Density-matrix bounds for KCH₃ as the orbital space grows

The model geometry is C3v, with these bond lengths in Å: K–C 2.69; each C–H 1.10. Angle: H1–C–H2 107°. H(M) is the Coulomb Hamiltonian of 8 electrons in the 4 highest filled orbitals of restricted Hartree–Fock/def2-SVP and the first M − 4 of their MP2 natural virtual orbitals, with 10 inner orbitals (8 a′, 2 a″) kept full. This finite model is defined by its integrals in double precision, and its lower bounds say nothing about the continuum.

Orbitals (Cs labels; main atomic weights; outer means beyond the valence shells):
1 (a′): σ(C–H); C 2s 50%, H 1s 46%
2 (a′): σ(C–H1); C 2p 52%, H1 1s 32%
3 (a″): σ(C–H2, C–H3); C 2p 52%, H2/H3 1s 47%
4 (a′): σ(K–C); C 2p 75%, K 4s 10%
5 (a′): partly outer
6 (a′): σ*(C–H1); C 2p 41%, H1 1s 31%, non-valence 11%
7 (a″): σ*(C–H2, C–H3); H2/H3 1s 47%, C 2p 41%, non-valence 11%
8 (a′): σ*(C–H); H 1s 48%, C 2s 39%
9 (a′), 10 (a″), 11 (a′): outer

E(M) is its lowest singlet eigenvalue, in millihartree (mEh) from the Hartree–Fock determinant Φ, at −638.6042 hartree. How tight are the lower bounds at M = 5, 7, 8, 10 and 11, and does a bound for one space hold in the next?

Energy bounds are rounded outwards (lower ones down, upper ones up), and the tabulated MP2, CCSD and CCSD(T) energies towards E. The gaps and percentages that follow come from the printed numbers, and are rounded up where marked ≤.

⟨H⟩ is linear in the one- and two-electron density matrices (the moments), so its minimum under conditions that every state obeys is a lower bound, here certified in interval arithmetic. The minimizing moments are called the optimum. With annihilators a, occupations n = a†a and their total N, ⟨B†B⟩ ≥ 0 for any linear combination B of monomials aa (D), a†a† (Q) or a†a (G). For aaa (T1) or a†aa (T2), the three-electron terms cancel in ⟨B†B + BB†⟩ ≥ 0. The moments are spin-invariant, and obey the sum rules ⟨X(N − 8)⟩ = ⟨XS_z⟩ = 0 for X = 1 or a†a.

The MP2 occupations of orbitals 5 to 11 are 0.027, 0.019, 0.019, 0.015, 0.0090, 0.0090, 0.0062. Full CI gives the trial states Ψ, which are numerically exact.
M | determinants | totally symmetric singlet functions | distinct moments | E ≤
5 | C(5,4)² = 25 | 11 | 118 | −13.4344
7 | C(7,4)² = 1,225 | 260 | 365 | −53.1165
8 | C(8,4)² = 4,900 | 924 | 616 | −84.663
10 | C(10,4)² = 44,100 | 7,028 | 1,391 | −105.08
11 | C(11,4)² = 108,900 | 16,542 | 2,041 | −116.14

Lower bounds, each with its gap over the correlation energy −E(M) and its seconds (– was not run):
M | DQ | DQG | DQG+T1 | DQG+T1+T2
5 | −13.4345 (≤ 0.00075%, 0.01) | −13.4345 (≤ 0.00075%, 0.03) | −13.4345 (≤ 0.00075%, 0.04) | −13.4345 (≤ 0.00075%, 0.1)
7 | −268 (405%, 0.04) | −56.28 (6.0%, 0.09) | −54.521 (2.6%, 0.2) | −53.2504 (0.25%, 1.3)
8 | −554 (554%, 0.1) | −97.68 (15%, 0.2) | −88.09 (4.0%, 0.5) | −85.013 (0.41%, 4.0)
10 | −767 (630%, 0.8) | −130.4 (24%, 1.2) | −115.79 (10%, 2.8) | –
11 | −894 (670%, 2.3) | −146.2 (26%, 3.3) | −132.69 (14%, 7.3) | –
At M = 5 there are only two holes, for which Q is exact.

At M = 7 (moments are uncertified), the DQG optimum violates T1, for example on orbitals 2 [σ(C–H1)], 4 [σ(K–C)] and 6 [σ*(C–H1)]. Take B₁ = a₆↑a₄↓a₂↑ and B₂ = a₆↑a₂↓a₂↑ (braces are anticommutators).
rounded mean of | Ψ | DQG
{B₁†, B₁} = n₂↑n₄↓n₆↑ + (1−n₂↑)(1−n₄↓)(1−n₆↑) = 1 − n₂↑ − n₄↓ − n₆↑ + n₂↑n₄↓ + n₂↑n₆↑ + n₄↓n₆↑ | 0.0011 | 0.0004
{B₂†, B₂} = n₂↑n₂↓n₆↑ + (1−n₂↑)(1−n₂↓)(1−n₆↑) | 0.0009 | −0.0001
{B₁†, B₂} = [n₂↑n₆↑ − (1−n₂↑)(1−n₆↑)]a†₄↓a₂↓ = −(1 − n₂↑ − n₆↑)a†₄↓a₂↓ | 0.0001 | −0.0006
The last column's −0.0001 for B₂ is already impossible, and the cross term makes it worse. For B = B₁ + B₂, ⟨B†B + BB†⟩ = 0.0004 − 0.0001 − 2×0.0006 = −0.0009, against 0.0022 in Ψ. Alone, this 2×2 block gains next to nothing.

At M = 7, the DQG optimum violates T2, for example on orbitals 2 [σ(C–H1)], 3 [σ(C–H2, C–H3)], 4 [σ(K–C)], 6 [σ*(C–H1)] and 7 [σ*(C–H2, C–H3)]. Take B₁ = a†₄↓a₇↑a₆↑, B₂ = a†₆↓a₇↑a₂↑ and B₃ = a†₆↓a₆↑a₃↑.
rounded mean of | Ψ | DQG
{B₁†, B₁} = (1−n₄↓)n₆↑n₇↑ + n₄↓(1−n₆↑)(1−n₇↑) = n₄↓ − n₄↓n₆↑ − n₄↓n₇↑ + n₆↑n₇↑ | 0.9709 | 0.9732
{B₂†, B₂} = n₂↑(1−n₆↓)n₇↑ + (1−n₂↑)n₆↓(1−n₇↑) | 0.0111 | 0.0103
{B₃†, B₃} = n₃↑n₆↑(1−n₆↓) + (1−n₃↑)(1−n₆↑)n₆↓ | 0.0049 | 0.0042
{B₁†, B₂} = −[n₇↑ + (1−n₇↑)]a†₆↑a†₆↓a₄↓a₂↑ = −a†₆↑a†₆↓a₄↓a₂↑ | −0.0063 | −0.0173
{B₁†, B₃} = −[n₆↑ + (1−n₆↑)]a†₆↓a†₇↑a₄↓a₃↑ = −a†₆↓a†₇↑a₄↓a₃↑ | 0.0063 | 0.0173
{B₂†, B₃} = [(1−n₆↓) + n₆↓]a†₂↑a†₇↑a₆↑a₃↑ = a†₂↑a†₇↑a₆↑a₃↑ | 0.0065 | 0.0068
For B = B₁ + 13B₂ − 20B₃, the last column gives ⟨B†B + BB†⟩ = 0.9732 + 169×0.0103 + 400×0.0042 − 26×0.0173 − 40×0.0173 − 520×0.0068 = −0.2839, against 1.0110 in Ψ. Alone, this 3×3 block gives E ≥ −56.22, closing 1.9% of the gap.

At M = 8, the DQG optimum violates T1, for example on orbitals 2 [σ(C–H1)], 6 [σ*(C–H1)] and 8 [σ*(C–H)]. Take B₁ = a₈↓a₈↑a₆↑ and B₂ = a₆↑a₂↓a₂↑.
rounded mean of | Ψ | DQG
{B₁†, B₁} = n₆↑n₈↑n₈↓ + (1−n₆↑)(1−n₈↑)(1−n₈↓) = 1 − n₆↑ − n₈↑ − n₈↓ + n₆↑n₈↑ + n₆↑n₈↓ + n₈↑n₈↓ | 0.9740 | 0.9820
{B₂†, B₂} = n₂↑n₂↓n₆↑ + (1−n₂↑)(1−n₂↓)(1−n₆↑) | 0.0021 | 0.0008
{B₁†, B₂} = [n₆↑ + (1−n₆↑)]a†₈↑a†₈↓a₂↓a₂↑ = a†₈↑a†₈↓a₂↓a₂↑ | −0.0283 | −0.0467
In the last column the cross term's size exceeds the Cauchy–Schwarz limit √(0.9820×0.0008) = 0.0280. For B = B₁ + 14B₂, ⟨B†B + BB†⟩ = 0.9820 + 196×0.0008 − 28×0.0467 = −0.1688, against 0.5932 in Ψ. Alone, this 2×2 block gives E ≥ −97.65, closing 0.2% of the gap.

At M = 8, the DQG optimum violates T2, for example on orbitals 3 [σ(C–H2, C–H3)], 6 [σ*(C–H1)], 7 [σ*(C–H2, C–H3)] and 8 [σ*(C–H)]. Take B₁ = a†₃↓a₈↑a₇↑, B₂ = a†₈↓a₇↑a₃↑ and B₃ = a†₆↓a₇↑a₃↑.
rounded mean of | Ψ | DQG
{B₁†, B₁} = (1−n₃↓)n₇↑n₈↑ + n₃↓(1−n₇↑)(1−n₈↑) = n₃↓ − n₃↓n₇↑ − n₃↓n₈↑ + n₇↑n₈↑ | 0.9742 | 0.9818
{B₂†, B₂} = n₃↑n₇↑(1−n₈↓) + (1−n₃↑)(1−n₇↑)n₈↓ | 0.0024 | 0.0022
{B₃†, B₃} = n₃↑(1−n₆↓)n₇↑ + (1−n₃↑)n₆↓(1−n₇↑) | 0.0021 | 0.0002
{B₁†, B₂} = [n₇↑ + (1−n₇↑)]a†₈↑a†₈↓a₃↓a₃↑ = a†₈↑a†₈↓a₃↓a₃↑ | −0.0283 | −0.0467
{B₁†, B₃} = −[n₇↑ + (1−n₇↑)]a†₆↓a†₈↑a₃↓a₃↑ = −a†₆↓a†₈↑a₃↓a₃↑ | 0.0130 | 0.0245
{B₂†, B₃} = −[n₃↑n₇↑ − (1−n₃↑)(1−n₇↑)]a†₆↓a₈↓ = (1 − n₃↑ − n₇↑)a†₆↓a₈↓ | −0.0001 | 0.0001
For B = B₁ + 9B₂ − 10B₃, the last column gives ⟨B†B + BB†⟩ = 0.9818 + 81×0.0022 + 100×0.0002 − 18×0.0467 − 20×0.0245 − 180×0.0001 = −0.1686, against 0.6272 in Ψ. Alone, this 3×3 block gives E ≥ −97.63, closing 0.4% of the gap.

The best bounds enclose the fall in E at each step. The last two columns name the first trial state that lies below the smaller space's lower bound.
step | at least | at most | undercuts DQG | undercuts DQ
5 → 7 | −13.4345 − (−53.1165) = 39.682 | −13.4344 − (−53.2504) = 39.816 | M = 7 | M = 7
7 → 8 | −53.2504 − (−84.663) = 31.4126 | −53.1165 − (−85.013) = 31.8965 | M = 8 | none here
8 → 10 | −85.013 − (−105.08) = 20.067 | −84.663 − (−115.79) = 31.127 | M = 10 | none here
10 → 11 | −115.79 − (−116.14) = 0.35 | −105.08 − (−132.69) = 27.61 | none here | none here
So a bound does not carry over: the best one for M = 5, 7, 8 or 10 is provably false in the next space.

Floating-point approximations, and the side of E(M) on which the bounds put them:
M | MP2 | CCSD | CCSD(T)
5 | −8.6 above | −13.4345 undecided | −13.4345 undecided
7 | −45.8 above | −52.76 above | −52.940 above
8 | −71.7 above | −84.07 above | −84.33 above
10 | −90.5 above | −104.19 above | −104.64 above
11 | −100.9 above | −115.11 above | −115.65 above
With all 39 virtual orbitals, MP2 gives −165.5.